Projected repulsion in Cr¹⁸⁺

In atomic units and in the continuum, six electrons around a fixed charge 24 have H = Σ (pᵢ²/2 − 24/rᵢ) + Σ 1/rᵢⱼ, with 15 pairs. Bound the lowest energy E with 3 spins up and 3 down.

Final and intermediate bounds are rounded outwards (lower ones down, upper ones up). Gaps come from the printed bounds.

1. Bare shells. Without repulsion, E ≥ −288·(2 + 4/4) = −864, and the next bare level is 40 higher.

2. One projection. By convexity and Σ rᵢⱼ² ≤ 6Σ rᵢ², the repulsion V is at least 15^(3/2)/√(6Σ rᵢ²). For nuclear charge Z, Z²⟨r²⟩ is 3, 42 and 30 in 1s, 2s and 2p, so the bare ground states have Z²⟨Σ rᵢ²⟩ ≤ 2·3 + 2·42 + 2·30 = 150. By Cauchy–Schwarz, V is at least their projector times a credit of 1/max⟨1/V⟩ (Bazley), which lifts them and leaves the next level in place. The credit is at least 24·15^(3/2)/√(6·150) ≥ 46.47, so E ≥ −864 + min(46.47, 40) = −824.

3. Projections pair by pair. By Cauchy–Schwarz, 1/r₁₂ is at least the inverse of r₁₂'s matrix on the pair states with n ≤ 2, and zero on the rest. In each block of spin, angular momentum and parity, the elements of Zr₁₂ between the configurations named are at most, in magnitude,
¹S (1s², 1s2s, 2s², 2p²): [2.19, 0.64, 0.05, 0.24; 0.64, 6.18, 0.28, 0.84; 0.05, 0.28, 8.47, 1.89; 0.24, 0.84, 1.89, 6.84]
¹Pᵒ (1s2p, 2s2p): [5.11, 0.12; 0.12, 6.73]
¹Dᵉ (2p²): [7.07]
³S (1s2s): [6.27]
³Pᵉ (2p²): [7.22]
³Pᵒ (1s2p, 2s2p): [5.39, 0.57; 0.57, 8.91]
Each matrix is below the diagonal of its row sums, whose largest values are 3.12 for 1s², 7.94 for 1s2s, 5.96 for 1s2p, 10.69 for 2s², 9.48 for 2s2p and 9.81 for 2p². Inverting, each such pair repels by at least Z over that number.

4. Occupation numbers. The pairs repel by at least 7.692 (1s²), 3.022 (1s2s), 4.026 (1s2p), 2.245 (2s²), 2.531 (2s2p) and 2.446 (2p²). Any electron outside n ≤ 2 has at least −32 and is given no repulsion. So H is at least a function of the 1s, 2s and 2p occupations, and E is at least its minimum over those that the spins allow. The four lowest of the 45 choices are
1s² 2s² 2p²: −2·288 − 4·72 + 7.692 + 4·3.022 + 4·4.026 + 2.245 + 4·2.531 + 2.446 ≥ −813.4
1s² 2s¹ 2p³: −2·288 − 4·72 + 7.692 + 2·3.022 + 6·4.026 + 3·2.531 + 3·2.446 ≥ −811.2
1s² 2p⁴: −2·288 − 4·72 + 7.692 + 8·4.026 + 6·2.446 ≥ −809.5
1s² 2s² 2p¹ with 1 at n ≥ 3: −2·288 − 3·72 − 32 + 7.692 + 4·3.022 + 2·4.026 + 2.245 + 2·2.531 ≥ −788.9
So E ≥ −813.4.

5. A determinant's repulsion. Fill 1s 2s 2p₁ with spin up and 1s 2s 2p₁ with spin down, all hydrogenic with charge ζ. In Slater integrals, ⟨V⟩ is
F⁰(1s,1s) + 4F⁰(1s,2p) + 4F⁰(1s,2s) + F⁰(2p,2p) + 4F⁰(2p,2s) + F⁰(2s,2s) + 0.04F²(2p,2p) − 2G⁰(1s,2s) − (2/3)G¹(1s,2p) − (2/3)G¹(2p,2s),
or ζ times 5/8 + 4·(59/243) + 4·(17/81) + 93/512 + 4·(83/512) + 77/512 + 0.04·(45/512) − 2·(16/729) − (2/3)(112/2187) − (2/3)(45/512) ≤ 3.28306.

6. The upper bound. ⟨H⟩ ≤ (3/2)ζ² − 68.71694ζ, and ζ ≈ 22.91 gives E ≤ −68.71694²/6 ≤ −787.0.

Result: −813.4 ≤ E ≤ −787.0. Relative to the trial energy's rise above step 1, 77, the gaps are 48.1% (one projection) and 34.3% (pair projections).

Second case. Projected repulsion in As²⁷⁺. Six electrons around a fixed charge 33 have H = Σ (pᵢ²/2 − 33/rᵢ) + Σ 1/rᵢⱼ, with 15 pairs.

1. Bare shells. Without repulsion, E ≥ −(1089/2)·(2 + 4/4) = −1633.5, and the next bare level is 605/8 higher.

2. One projection. The credit is at least 33·15^(3/2)/√(6·150) ≥ 63.90, so E ≥ −3267/2 + min(63.90, 605/8) = −1569.6.

3. Projections pair by pair. As in the last case.

4. Occupation numbers. The pairs repel by at least 10.57 (1s²), 4.156 (1s2s), 5.536 (1s2p), 3.086 (2s²), 3.481 (2s2p) and 3.363 (2p²). Any electron outside n ≤ 2 has at least −121/2 and is given no repulsion. The four lowest of the 45 choices are
1s² 2s² 2p²: −2·(1089/2) − 4·(1089/8) + 10.57 + 4·4.156 + 4·5.536 + 3.086 + 4·3.481 + 3.363 ≥ −1563.8
1s² 2s¹ 2p³: −2·(1089/2) − 4·(1089/8) + 10.57 + 2·4.156 + 6·5.536 + 3·3.481 + 3·3.363 ≥ −1560.9
1s² 2p⁴: −2·(1089/2) − 4·(1089/8) + 10.57 + 8·5.536 + 6·3.363 ≥ −1558.5
1s² 2s² 2p¹ with 1 at n ≥ 3: −2·(1089/2) − 3·(1089/8) − 121/2 + 10.57 + 4·4.156 + 2·5.536 + 3.086 + 2·3.481 ≥ −1509.6
So E ≥ −1563.8.

5. A determinant's repulsion. As in the last case.

6. The upper bound. ⟨H⟩ ≤ (3/2)ζ² − 95.71694ζ, and ζ ≈ 31.91 gives E ≤ −95.71694²/6 ≤ −1526.9.

Result: −1563.8 ≤ E ≤ −1526.9. Relative to the trial energy's rise above step 1, 106.6, the gaps are 40.1% (one projection) and 34.6% (pair projections).

Third case. Projected repulsion in Tc³⁷⁺. Six electrons around a fixed charge 43 have H = Σ (pᵢ²/2 − 43/rᵢ) + Σ 1/rᵢⱼ, with 15 pairs.

1. Bare shells. Without repulsion, E ≥ −(1849/2)·(2 + 4/4) = −2773.5, and the next bare level is 9245/72 higher.

2. One projection. The credit is at least 43·15^(3/2)/√(6·150) ≥ 83.26, so E ≥ −5547/2 + min(83.26, 9245/72) ≥ −2690.3.

3. Projections pair by pair. As in the last case.

4. Occupation numbers. The pairs repel by at least 13.78 (1s²), 5.415 (1s2s), 7.214 (1s2p), 4.022 (2s²), 4.535 (2s2p) and 4.383 (2p²). Any electron outside n ≤ 2 has at least −1849/18 and is given no repulsion. The four lowest of the 45 choices are
1s² 2s² 2p²: −2·(1849/2) − 4·(1849/8) + 13.78 + 4·5.415 + 4·7.214 + 4.022 + 4·4.535 + 4.383 ≥ −2682.7
1s² 2s¹ 2p³: −2·(1849/2) − 4·(1849/8) + 13.78 + 2·5.415 + 6·7.214 + 3·4.535 + 3·4.383 ≥ −2678.9
1s² 2p⁴: −2·(1849/2) − 4·(1849/8) + 13.78 + 8·7.214 + 6·4.383 ≥ −2675.8
1s² 2s² 2p¹ with 1 at n ≥ 3: −2·(1849/2) − 3·(1849/8) − 1849/18 + 13.78 + 4·5.415 + 2·7.214 + 4.022 + 2·4.535 ≥ −2582.2
So E ≥ −2682.7.

5. A determinant's repulsion. As in the last case.

6. The upper bound. ⟨H⟩ ≤ (3/2)ζ² − 125.71694ζ, and ζ ≈ 41.91 gives E ≤ −125.71694²/6 ≤ −2634.1.

Result: −2682.7 ≤ E ≤ −2634.1. Relative to the trial energy's rise above step 1, 139.4, the gaps are 40.3% (one projection) and 34.9% (pair projections).